The third gap of the optical superlattice −5 cos 2x + 8 cos 8x − 10 cos 10x

An atom on the infinite line has H = −d²/dx² + V with V = −5 cos 2x + 8 cos 8x − 10 cos 10x, of period π, in recoil units. Bound the gap between bands 3 and 4.

Bounds are rounded outwards (lower ones down, upper ones up). Percentages, and bounds on the gap for this V, come from the printed numbers.

V is even, so by Floquet theory gap n lies between the levels aₙ and bₙ that grow out of cos nx and sin nx. Here they are a₃ and b₃, of antiperiod π. Subdividing the period proves V ≥ v = −13.1, against −23 from the amplitudes alone.

a₃ is the second level among cos x, cos 3x, cos 5x, …, where
V cos x = −2.5 cos x − 2.5 cos 3x + 4 cos 7x − cos 9x − 5 cos 11x
V cos 3x = −2.5 cos x + 1.5 cos 5x − 5 cos 7x + 4 cos 11x − 5 cos 13x
V cos 5x = 1.5 cos 3x − 5 cos 5x − 2.5 cos 7x + 4 cos 13x − 5 cos 15x
V cos 7x = 4 cos x − 5 cos 3x − 2.5 cos 5x − 2.5 cos 9x + 4 cos 15x − 5 cos 17x
V cos 9x = −cos x − 2.5 cos 7x − 2.5 cos 11x + 4 cos 17x − 5 cos 19x
Twice the mean of f(H − E)g, for f and g up to cos 9x, is the matrix

  [−1.5 − E, −2.5, 0, 4, −1]
  [−2.5, 9 − E, 1.5, −5, 0]
  [0, 1.5, 20 − E, −2.5, 0]
  [4, −5, −2.5, 49 − E, −2.5]
  [−1, 0, 0, −2.5, 81 − E]

At E = 8.65 its pivots in Gaussian elimination (exact in sign) are −10.2, 0.966, 9.02, −0.287 and 76.4. As two are negative, min–max gives a₃ < 8.65. On the omitted waves H − E ≥ q² + v − E, where q ≥ 11 is the wave number. So the Schur complement is at least the matrix minus Σ uuᵀ/(q² + v − E), with u each wave's column of couplings. For the lower bound take E = 8.22:

omitted | u | denominator
cos 11x | (−5, 4, 0, 0, −2.5) | 121 − 13.1 − 8.22 = 99.68
cos 13x | (0, −5, 4, 0, 0) | 169 − 13.1 − 8.22 = 147.68
cos 15x | (0, 0, −5, 4, 0) | 225 − 13.1 − 8.22 = 203.68
cos 17x | (0, 0, 0, −5, 4) | 289 − 13.1 − 8.22 = 267.68
cos 19x | (0, 0, 0, 0, −5) | 361 − 13.1 − 8.22 = 339.68

The entries that change are
(1, 1): −9.72 − 25/99.68 ≈ −9.97080
(1, 2): −2.5 + 20/99.68 ≈ −2.29936
(1, 5): −1 − 12.5/99.68 ≈ −1.12540
(2, 2): 0.78 − 16/99.68 − 25/147.68 ≈ 0.45020
(2, 3): 1.5 + 20/147.68 ≈ 1.63543
(2, 5): 0 + 10/99.68 ≈ 0.10032
(3, 3): 11.78 − 16/147.68 − 25/203.68 ≈ 11.54892
(3, 4): −2.5 + 20/203.68 ≈ −2.40181
(4, 4): 40.78 − 16/203.68 − 25/267.68 ≈ 40.60805
(4, 5): −2.5 + 20/267.68 ≈ −2.42528
(5, 5): 72.78 − 6.25/99.68 − 16/267.68 − 25/339.68 ≈ 72.58393

The pivots become −9.97, 0.980, 8.82, 0.100 and 72.2. As only one is negative, a₃ ≥ 8.22.

b₃ is the second level among sin x, sin 3x, sin 5x, …, where
V sin x = 2.5 sin x − 2.5 sin 3x − 4 sin 7x + 9 sin 9x − 5 sin 11x
V sin 3x = −2.5 sin x − 6.5 sin 5x + 5 sin 7x + 4 sin 11x − 5 sin 13x
V sin 5x = −6.5 sin 3x + 5 sin 5x − 2.5 sin 7x + 4 sin 13x − 5 sin 15x
V sin 7x = −4 sin x + 5 sin 3x − 2.5 sin 5x − 2.5 sin 9x + 4 sin 15x − 5 sin 17x
V sin 9x = 9 sin x − 2.5 sin 7x − 2.5 sin 11x + 4 sin 17x − 5 sin 19x
Up to sin 9x the matrix is

  [3.5 − E, −2.5, 0, −4, 9]
  [−2.5, 9 − E, −6.5, 5, 0]
  [0, −6.5, 30 − E, −2.5, 0]
  [−4, 5, −2.5, 49 − E, −2.5]
  [9, 0, 0, −2.5, 81 − E]

At E = 7.51 its pivots are −4.01, 3.05, 8.63, 6.01 and −6.51. As two are negative, b₃ < 7.51. For the lower bound take E = 7.13:

omitted | u | denominator
sin 11x | (−5, 4, 0, 0, −2.5) | 121 − 13.1 − 7.13 = 100.77
sin 13x | (0, −5, 4, 0, 0) | 169 − 13.1 − 7.13 = 148.77
sin 15x | (0, 0, −5, 4, 0) | 225 − 13.1 − 7.13 = 204.77
sin 17x | (0, 0, 0, −5, 4) | 289 − 13.1 − 7.13 = 268.77
sin 19x | (0, 0, 0, 0, −5) | 361 − 13.1 − 7.13 = 340.77

The entries that change are
(1, 1): −3.63 − 25/100.77 ≈ −3.878090
(1, 2): −2.5 + 20/100.77 ≈ −2.301528
(1, 5): 9 − 12.5/100.77 ≈ 8.875955
(2, 2): 1.87 − 16/100.77 − 25/148.77 ≈ 1.543178
(2, 3): −6.5 + 20/148.77 ≈ −6.365564
(2, 5): 0 + 10/100.77 ≈ 0.099236
(3, 3): 22.87 − 16/148.77 − 25/204.77 ≈ 22.640363
(3, 4): −2.5 + 20/204.77 ≈ −2.402329
(4, 4): 41.87 − 16/204.77 − 25/268.77 ≈ 41.698847
(4, 5): −2.5 + 20/268.77 ≈ −2.425587
(5, 5): 73.87 − 6.25/100.77 − 16/268.77 − 25/340.77 ≈ 73.675084

The pivots become −3.88, 2.91, 8.71, 5.48 and 1.85. As only one is negative, b₃ ≥ 7.13.

So 0.71 ≤ a₃ − b₃ ≤ 1.52. With other numbers of waves in each sector:

waves | b₃ | a₃ | uncertainty/gap | time
2 | [3.8, 10.0] | [7.5, 9.6] | 757% | 2 ms
3 | [6.8, 8.4] | [7.9, 9.4] | 283% | 2 ms
4 | [7.10, 7.63] | [8.22, 8.65] | 88% | 2 ms
5 | [7.13, 7.51] | [8.22, 8.65] | 74% | 2 ms
6 | [7.167, 7.264] | [8.25, 8.45] | 27% | 2 ms
7 | [7.173, 7.191] | [8.2704, 8.2771] | 2.3% | 2 ms
8 | [7.1741, 7.1768] | [8.2707, 8.2727] | 0.43% | 2 ms
9 | [7.17420, 7.17481] | [8.27080, 8.27123] | 0.095% | 3 ms
10 | [7.17422, 7.17447] | [8.27080, 8.27114] | 0.054% | 3 ms
11 | [7.174230, 7.174247] | [8.270816, 8.270880] | 0.0074% | 2 ms
12 | [7.1742311, 7.1742360] | [8.2708179, 8.2708198] | 0.00062% | 3 ms

The gap therefore lies in [1.0965819, 1.0965887].

Perturbatively, a₃ − b₃ is about twice the amplitude for scattering from wave number −3 to 3. Keeping only forward steps:
−3 → −1 → 1 → 3: (−2.5)×(−2.5)×(−2.5)/(8×8) ≈ −0.244
Twice that is about −0.488, with the wrong sign.

Changing one amplitude:

amplitude of cos 10x | a₃ − b₃
10 | [1.84, 1.85]
0 | [1.51, 1.52]
−5 | [1.30, 1.31]
−10 | [1.09, 1.10]
−20 | [0.738, 0.739]
−30 | [0.475, 0.476]